An exciton in a spherical nanocrystal with an ionized donor

An electron (1) and a hole (2) have the mass ratio m₂/m₁ = 1. In excitonic units, without image forces, H = −0.25∇₁² − 0.25∇₂² − 2/r₁ + 2/r₂ − 1/r₁₂, in the continuum ball r < 0.25, with ψ = 0 at its wall. Enclose E, the lowest L = 0 level.

Bounds are rounded outwards (lower ones, floors and orbital energies down, and upper ones and Ritz values up). Gaps and differences come from the printed numbers.

With T₁ and T₂ the kinetic terms, 0.1T₁ + 0.005T₂ − 1/r₁₂ is hydrogen-like with 1/μ = 0.0525, so it's at least −μ/2 ≥ −9.6. The rest, with 0.9T₁ and 0.995T₂, has independent particles. Their orbitals, bounded by local energies and named as in hydrogen, put floors under the first levels. The last column is an estimate from above, from the largest basis below.
level | orbitals | their energies | floor | Ritz value
1 | 1s 1s | 14.9, 57.9 | 63.2 | 69.9
2 | 2p 2p | 57.6, 95.0 | 143.0 | 153.6
3 | 2s 1s | 116.7, 57.9 | 165.0 | 183.8
4 | 1s 2s | 14.9, 181.5 | 186.8 | 194.0
5 | 3d 3d | 106.4, 145.2 | 242.0 | 258.2
Given a floor ρ under level 2, Temple's inequality is E ≥ ⟨H⟩ − variance/(ρ − ⟨H⟩) for ⟨H⟩ < ρ. Lehmann's method optimizes it, and can use any later floor that exceeds the previous level's Ritz value, as at levels 2, 3, 4 and 5.

Let x₁, x₂ and x₁₂ be the distances in units of the radius. Trial functions are (1 − x₁)(1 − x₂) times a polynomial Q in them.
Q = 1 has, in the unit ball, ⟨−½∇₁²⟩ = 5, ⟨−½∇₂²⟩ = 5, ⟨1/x₁⟩ = 5/2, ⟨1/x₂⟩ = 5/2 and ⟨1/x₁₂⟩ = 25/14. In H these count 8, 8, −8, 8 and −4 times. So ⟨H⟩ ≈ 40.00 + 40.00 − 20.00 + 20.00 − 7.14, and E ≤ 72.9. With variance 1148, Temple subtracts 1148/70.14: E ≥ 56.4, which is weaker than level 1's floor.
Q = 4 − x₁ + 2x₂ − x₁₂ has ⟨−½∇₁²⟩ = 20724/4057, ⟨−½∇₂²⟩ = 205953/40570, ⟨1/x₁⟩ = 10978/4057, ⟨1/x₂⟩ = 47087/20285 and ⟨1/x₁₂⟩ = 76367/40570. So ⟨H⟩ ≈ 40.87 + 40.61 − 21.65 + 18.57 − 7.53, and E ≤ 70.9. With variance 561.9, Temple subtracts 561.9/72.13: E ≥ 63.0, which is weaker than level 1's floor.
Q = 14 + 31x₂ − 4x₁₂ − 6x₁² − 4x₁x₂ − 20x₂² + x₁x₁₂ − 2x₂x₁₂ + x₁₂² has ⟨−½∇₁²⟩ ≈ 5.10487, ⟨−½∇₂²⟩ ≈ 5.00273, ⟨1/x₁⟩ ≈ 2.72013, ⟨1/x₂⟩ ≈ 2.28505 and ⟨1/x₁₂⟩ ≈ 1.86560. So ⟨H⟩ ≈ 40.84 + 40.02 − 21.76 + 18.28 − 7.46, and E ≤ 70.0. With variance 19.15, Temple subtracts 19.15/73.08: E ≥ 69.6.

All Q up to a given degree, with gaps relative to ⟨1/r₁₂⟩ ≈ 7.44:
degree | functions | level whose floor is used | Lehmann lower | Ritz upper | relative gap | seconds, given the integrals
0 | 1 | 2 | 56 | 72.9 | 2.3 | 0.006
1 | 4 | 2 | 64.2 | 70.84 | 0.89 | 0.01
2 | 10 | 2 | 69.75 | 69.913 | 0.022 | 0.02
3 | 20 | 5 | 69.883 | 69.8948 | 0.0016 | 0.02
4 | 35 | 5 | 69.89235 | 69.892680 | 4.4e-5 | 0.02
5 | 56 | 5 | 69.892609 | 69.8926412 | 4.3e-6 | 0.03
7 | 120 | 5 | 69.8926373 | 69.89263878 | 2.0e-7 | 0.04
9 | 220 | 5 | 69.89263848 | 69.89263873 | 3.4e-8 | 0.09
The first of these printed bounds to beat the floor 63.2 is at degree 1.

At degree 5, keeping only some powers of x₁₂, with the best Ritz value standing for E:
powers | functions | Lehmann | Ritz | E − Lehmann | Ritz − E
0 only | 21 | 69.68 | 70.00 | 0.21 | 0.11
0, 2, 4 | 34 | 69.825 | 69.905 | 0.068 | 0.012
0, 1 | 36 | 69.884 | 69.8957 | 0.0086 | 0.0031

The best function's kinetic energies are 40.87 and 40.05, and the central charge contributes −21.80 and 18.21 (uncertified). As the radius varies:
radius | lower | upper
0.15 | 205.513 | 205.514
0.2 | 112.528 | 112.529
0.25 | 69.892 | 69.893
0.3 | 46.947 | 46.948